Ternary alloy on the lattice of corner-sharing octahedra: how to share the energy among clusters

The infinite lattice of corner-sharing octahedra consists of the integer points (x, y, z) with exactly one odd coordinate, with metric R² = x² + y² + z². Each site holds an atom X, Y or Z. An X or Y has the energy −μ, and a pair of them has V, labelled by its symmetry class and species. Z has no energy.

class | R² | example | pairs per site
1 | 2 | (1,0,0) to (0,1,0) | 4

Bound the ground-state energy per site, E₀, for (V₁_XX, V₁_YY, V₁_XY, μ_X, μ_Y) = (12, 7, 2, 12, 22), (4, 2, 3, 3, 3) and (4, 1, −4, 7, 4).

With θ and P the fractions of sites and of ordered pairs that hold those species, the energy per site is E = 4V₁_XX P₁_XX + 4V₁_YY P₁_YY + 8V₁_XY P₁_XY − μ_X θ_X − μ_Y θ_Y. If a cluster's energy ε averages to E over its symmetry images, then E₀ ≥ min ε. Equal shares divide each coefficient by the number of such terms in the cluster. Optimized shares, from a linear program, move weight between terms that are congruent under the lattice's symmetries. Consistent marginals also allow differences of congruent products that are not in H, which average to zero too. Every bound is checked exactly on all states. The clusters need not be nested, and a site's letter also stands for its value.

sites | cluster | terms in θ_X, θ_Y, P₁_XX, P₁_YY, P₁_XY | states up to symmetry
4 | a (1,0,0), b (0,1,0), c (2,1,0), d (1,2,0) | 4, 4, 4, 4, 8 | 21
6 | a (0,0,−1), b (0,−1,0), c (−1,0,0), d (1,0,0), e (0,1,0), f (0,0,1) | 6, 6, 12, 12, 24 | 56
8 | a (1,0,0), b (0,1,0), c (2,1,0), d (1,2,0), e (0,0,1), f (2,0,1), g (0,2,1), k (2,2,1) | 8, 8, 12, 12, 24 | 954

The 4-site cluster can be checked by hand. The table below lists its states up to symmetry, with their sums of the terms in θ_X, θ_Y, P₁_XX, P₁_YY, P₁_XY, and their energies.
For (12, 7, 2, 12, 22), equal shares for (θ_X, θ_Y, P₁_XX, P₁_YY, P₁_XY) are (−3, −11/2, 12, 7, 2), which gives ε₁ ≥ −11.
For (4, 2, 3, 3, 3), equal shares are (−3/4, −3/4, 4, 2, 3), which gives ε₂ ≥ −3/2.
For (4, 1, −4, 7, 4), equal shares are (−7/4, −1, 4, 1, −4), which gives ε₃ ≥ −43/2.

abcd | sums of its terms | 2ε₁ | 4ε₂ | 4ε₃
ZZZZ | 0, 0, 0, 0, 0 | 0 | 0 | 0
ZZZX | 1, 0, 0, 0, 0 | −6 | −3 | −7
ZZZY | 0, 1, 0, 0, 0 | −11 | −3 | −4
ZZXX | 2, 0, 1, 0, 0 | 12 | 10 | 2
ZZXY | 1, 1, 0, 0, 1 | −13 | 6 | −27
ZZYY | 0, 2, 0, 1, 0 | −8 | 2 | −4
ZXXZ | 2, 0, 0, 0, 0 | −12 | −6 | −14
ZXXX | 3, 0, 2, 0, 0 | 30 | 23 | 11
ZXXY | 2, 1, 0, 0, 2 | −15 | 15 | −50
ZXYZ | 1, 1, 0, 0, 0 | −17 | −6 | −11
ZXYX | 2, 1, 1, 0, 1 | 5 | 19 | −18
ZXYY | 1, 2, 0, 1, 1 | −10 | 11 | −27
ZYYZ | 0, 2, 0, 0, 0 | −22 | −6 | −8
ZYYX | 1, 2, 0, 0, 2 | −20 | 15 | −47
ZYYY | 0, 3, 0, 2, 0 | −5 | 7 | −4
XXXX | 4, 0, 4, 0, 0 | 72 | 52 | 36
XXXY | 3, 1, 2, 0, 2 | 27 | 44 | −25
XXYY | 2, 2, 1, 1, 2 | 12 | 36 | −34
XYYX | 2, 2, 0, 0, 4 | −18 | 36 | −86
XYYY | 1, 3, 0, 2, 2 | −3 | 28 | −43
YYYY | 0, 4, 0, 4, 0 | 12 | 20 | 0

For (12, 7, 2, 12, 22), take species Y at (1,0,0); species X at (0,0,1); otherwise species Z, with periods (2,0,0), (0,2,0), (0,0,2) (3-site cell). Its moments (θ_X, θ_Y, P₁_XX, P₁_YY, P₁_XY) are (1/3, 1/3, 0, 0, 1/6), so E₀ ≤ −26/3. The table gives a lowest state of each cluster under equal shares, and its lower bounds. Gaps, in brackets, are relative to the ordering energy (a uniformly random configuration’s energy minus this one’s), −10/9 + 26/3 = 68/9. Consistent marginals gain nothing over optimized shares on these clusters. An entry “same” repeats the bound to its left.

sites | lowest state | equal | optimized
4 | ZYYZ | −11 (31%) | same
6 | ZXYYXZ | −26/3 | same
8 | ZXXZYYYY | −34/3 (35%) | −26/3

So E₀ = −26/3. On 8 sites equal shares pick ZXXZYYYY, which, averaged over the cluster's symmetries, gives ⟨aʸ⟩ = 0 but ⟨eʸ⟩ = 1 (aˣ is 1 if a holds X, and otherwise 0), although these are congruent.

For (4, 2, 3, 3, 3), take species Y where z ≡ 1 mod 2; otherwise species Z (3-site cell). Its moments are (0, 1/3, 0, 0, 0), so E₀ ≤ −1. Gaps, in brackets, are relative to the ordering energy, 10/3 + 1 = 13/3. Consistent marginals gain nothing over optimized shares on these clusters.

sites | lowest state | equal | optimized
4 | ZXXZ | −3/2 (12%) | same
6 | ZZXXZZ | −1 | same
8 | ZZZZXXXX | −3/2 (12%) | −1

So E₀ = −1. On 8 sites equal shares pick ZZZZXXXX, which gives ⟨aˣ⟩ = 0 but ⟨eˣ⟩ = 1.

For (4, 1, −4, 7, 4), take species X where y ≡ 1 mod 2; otherwise species Y (3-site cell). Its moments are (1/3, 2/3, 0, 1/3, 1/3), so E₀ ≤ −43/3. Gaps, in brackets, are relative to the ordering energy, −5 + 43/3 = 28/3. Consistent marginals gain nothing over optimized shares on these clusters.

sites | lowest state | equal | optimized
4 | XYYX | −43/2 (77%) | same
6 | XYYYYX | −43/3 | same
8 | YYYYXXXX | −89/6 (5.4%) | −43/3

So E₀ = −43/3. On 8 sites equal shares pick YYYYXXXX, which gives ⟨aʸeˣ⟩ = 1 but ⟨aˣeʸ⟩ = 0.

The linear programs for the two largest clusters took 0.03 s on 6 sites and 0.4 s on 8 sites.